Ground-state bootstrap of a double well coupled to two harmonic modes

On the whole of ℝ³, with ħ = 1, H = ½(p_x² + p_y² + p_z²) + V and
  V = (x² − 2)² + 0.5(y − x/2)² + 0.5(z − x/2)².
Bound the ground energy E₀ on both sides.

Bounds, including derived ones, are rounded outwards (lower ones down, upper ones up). Widths and growth factors come from the printed numbers, and keep two significant digits.

Expanded, V = x⁴ − 3.75x² − 0.5xy − 0.5xz + 0.5y² + 0.5z² + 4. The ground state is invariant under (x, y, z) → (−x, −y, −z) and (y, z) → (z, y). The partial derivatives of V are
  V_x = 4x³ − 7.5x − 0.5y − 0.5z
  V_y = −0.5x + y
  V_z = −0.5x + z
Stationarity, ⟨[H, O]⟩ = 0, gives
  O = xp_x: ⟨p_x²⟩ = 4⟨x⁴⟩ − 7.5⟨x²⟩ − 0.5⟨xy⟩ − 0.5⟨xz⟩
  O = yp_y: ⟨p_y²⟩ = −0.5⟨xy⟩ + ⟨y²⟩
  O = xp_y − yp_x: −4⟨x³y⟩ − 0.5⟨x²⟩ + 8.5⟨xy⟩ + 0.5⟨y²⟩ + 0.5⟨yz⟩ = 0
  O = xp_z − zp_x: −4⟨x³z⟩ − 0.5⟨x²⟩ + 8.5⟨xz⟩ + 0.5⟨yz⟩ + 0.5⟨z²⟩ = 0
So E₀ = ⟨ε⟩, with ε = 3x⁴ − 7.5x² − xy − xz + y² + z² + 4.

Every state has ⟨O†O⟩ ≥ 0, and the ground state also has ⟨O†[H, O]⟩ ≥ 0, as O cannot lower its energy. For O = ∂_x + W, with a polynomial W, these are ⟨P⟩ ≥ 0 and ⟨N⟩ ≥ 0, where
  P = xV_x + W² − W_x, N = ½V_xx − 2WV_x + 0.5|∇W|², and likewise in the other variables.

From below:
  O = ∂_x + 0.5x − 0.4y − 0.4z: P₁ = 4x⁴ − 7.25x² − 0.9xy − 0.9xz + 0.16y² + 0.32yz + 0.16z² − 0.5
  O = ∂_y − 0.4x + 0.9y − 0.1z: P₂ = 0.16x² − 1.22xy + 0.08xz + 1.81y² − 0.18yz + 0.01z² − 0.9
  O = ∂_z − 0.4x − 0.1y + 0.9z: P₃ = 0.16x² + 0.08xy − 1.22xz + 0.01y² − 0.18yz + 1.81z² − 0.9
  ε − 0.5P₁ − 0.5P₂ − 0.5P₃ = x⁴ − 4.035x² + 0.02xy + 0.02xz + 0.01y² + 0.02yz + 0.01z² + 5.15
This equals 1 + Σ vᵀGv, where the positive pivots of G's Gaussian elimination show that it is a sum of squares:
  v = (x², 1), G = [1, −2.0245; −2.0245, 4.15], pivots ≈ 1.0, 0.051
  v = (y + z, x), G = [0.01, 0.01; 0.01, 0.014], pivots ≈ 0.010, 0.0040
Hence E₀ ≥ 1.

From above:
  O = ∂_x + 0.45x − 0.411y − 0.411z + 0.273x³: P₄ = 0.074529x⁶ + 4.2457x⁴ − 0.224406x³y − 0.224406x³z − 8.1165x² − 0.8699xy − 0.8699xz + 0.168921y² + 0.337842yz + 0.168921z² − 0.45
  O = ∂_x + 1.1x − 0.083y − 0.083z + 0.021x³: N₅ = −0.168x⁶ − 8.4830155x⁴ + 0.685x³y + 0.685x³z + 22.5693x² − 0.145xy − 0.145xz − 0.083y² − 0.166yz − 0.083z² − 3.138111
  O = ∂_y − 0.926x + 0.973y − 0.033z + 0.234x³: P₆ = 0.054756x⁶ − 0.433368x⁴ + 0.455364x³y − 0.015444x³z + 0.857476x² − 2.301996xy + 0.061116xz + 1.946729y² − 0.064218yz + 0.001089z² − 0.973
  O = ∂_y − 0.081x + 0.996y + 0.002z − 0.001x³: N₇ = −0.0009955x⁴ + 0.002x³y − 0.080757x² + 1.158xy + 0.002xz − 1.992y² − 0.004yz + 0.9992905
  O = ∂_z − 0.926x − 0.033y + 0.973z + 0.234x³: P₈ = 0.054756x⁶ − 0.433368x⁴ − 0.015444x³y + 0.455364x³z + 0.857476x² + 0.061116xy − 2.301996xz + 0.001089y² − 0.064218yz + 1.946729z² − 0.973
  O = ∂_z − 0.081x + 0.002y + 0.996z − 0.001x³: N₉ = −0.0009955x⁴ + 0.002x³z − 0.080757x² + 0.002xy + 1.158xz − 0.004yz − 1.992z² + 0.9992905
  −ε − 0.001P₄ − 0.35N₅ − 0.002P₆ − 0.73N₇ − 0.002P₈ − 0.73N₉ = 0.058506447x⁶ − 0.032003373x⁴ − 0.241865434x³y − 0.241865434x³z − 0.276663184x² + 0.20930166xy + 0.20930166xz + 0.479145443y² + 0.06385903yz + 0.479145443z² − 4.35628328
This equals −4.76 + Σ vᵀGv:
  v = (x², 1), G = [0.071996627, −0.163831592; −0.163831592, 0.40371672], pivots ≈ 0.072, 0.031
  v = (x³, z, y, x), G = [0.058506447, −0.120932717, −0.120932717, −0.052; −0.120932717, 0.479145443, 0.031929515, 0.10465083; −0.120932717, 0.031929515, 0.479145443, 0.10465083; −0.052, 0.10465083, 0.10465083, 0.051], pivots ≈ 0.059, 0.23, 0.022, 0.0033
Hence E₀ ≤ 4.76.

Give weight 1 to x and weight 2 to y, z and each momentum. Both conditions, for all O up to a total weight, and stationarity, for products of two such O, form a semidefinite program in the moments. Its least and greatest ⟨H⟩ bound E₀, and its duals are checked exactly. The width between the bounds is relative to the zero-point energy, E₀ − min V ≈ 2.85.

constraints | free moments | lower | upper | width | seconds
⟨V⟩ with position moments only | 5 | 0 | none | — | 0.01
weight 2, without ⟨O†[H, O]⟩ ≥ 0 | 5 | 1.15 | none | — | 0.02
weight 2 (8 operators) | 5 | 1.15 | 3.95 | 0.98 | 0.04
weight 3 (14 operators) | 11 | 2.62 | 3.95 | 0.47 | 0.06
weight 4 (35 operators) | 22 | 2.8400 | 2.98 | 0.049 | 0.2
weight 5 (56 operators) | 44 | 2.84759 | 2.873 | 0.0089 | 0.5
weight 6 (112 operators) | 68 | 2.8481757 | 2.848193 | 6.1×10⁻⁶ | 4
weight 7 (168 operators) | 128 | 2.84817676 | 2.84817700 | 8.4×10⁻⁸ | 20

Trial states give E₀ ≤ 2.887 (Hartree product) and E₀ ≤ 2.8481778 (34 oscillator states a variable). The bootstrap's upper bound passes the first at weight 5.

With constraints left out at weight 6, each bound's distance from the opposite end of the best interval, [2.84817676, 2.84817700], grows by the factor in brackets:

restriction | lower | upper
no product of two momenta | 2.8463 (×1400) | 2.932 (×5200)
⟨O†O⟩ only without momenta | 2.848117 (×46) | 2.8502 (×120)
⟨O†[H, O]⟩ ≥ 0 only to weight 5, stationarity kept | 2.84759 (×450) | 2.873 (×1500)
⟨O†O⟩ only to weight 5 | 2.848155 (×17) | 2.8493 (×69)
no O of weight 6 acts on x | 2.84802 (×120) | 2.872 (×1500)

The same constraints bound other means. The further columns are uncertified.

mean of | certified at weight 6 | a loose optimum at weight 2, without ⟨O†[H, O]⟩ ≥ 0 | Hartree product state
x² | [1.65124, 1.65128] | 2.01 | 1.70
y² | [0.85680, 0.85684] | 0.88 | 0.89
xy | [0.73857, 0.73861] | 0.83 | 0.77
yz | [0.35680, 0.35684] | 0.38 | 0.39
x⁴ | [3.66535, 3.66544] | 4.05 | 3.81
p_x² | [1.53848, 1.53858] | 0.27 | 1.70

The covariance of x and y is in [0.73857, 0.73861], so they are correlated. O = x + 0.2y + 0.2z − 0.13x³ has zero mean, ⟨O[H, O]⟩ ≤ 0.1748 and ⟨O²⟩ ≥ 1.3924, so E₁ − E₀ ≤ 0.126 (diagonalization gives 0.058). The harmonic approximation min V + ½Σω, with min V ≈ 0 and ω ≈ 0.98, 1, 4.07, gives 3.025, which is provably too high.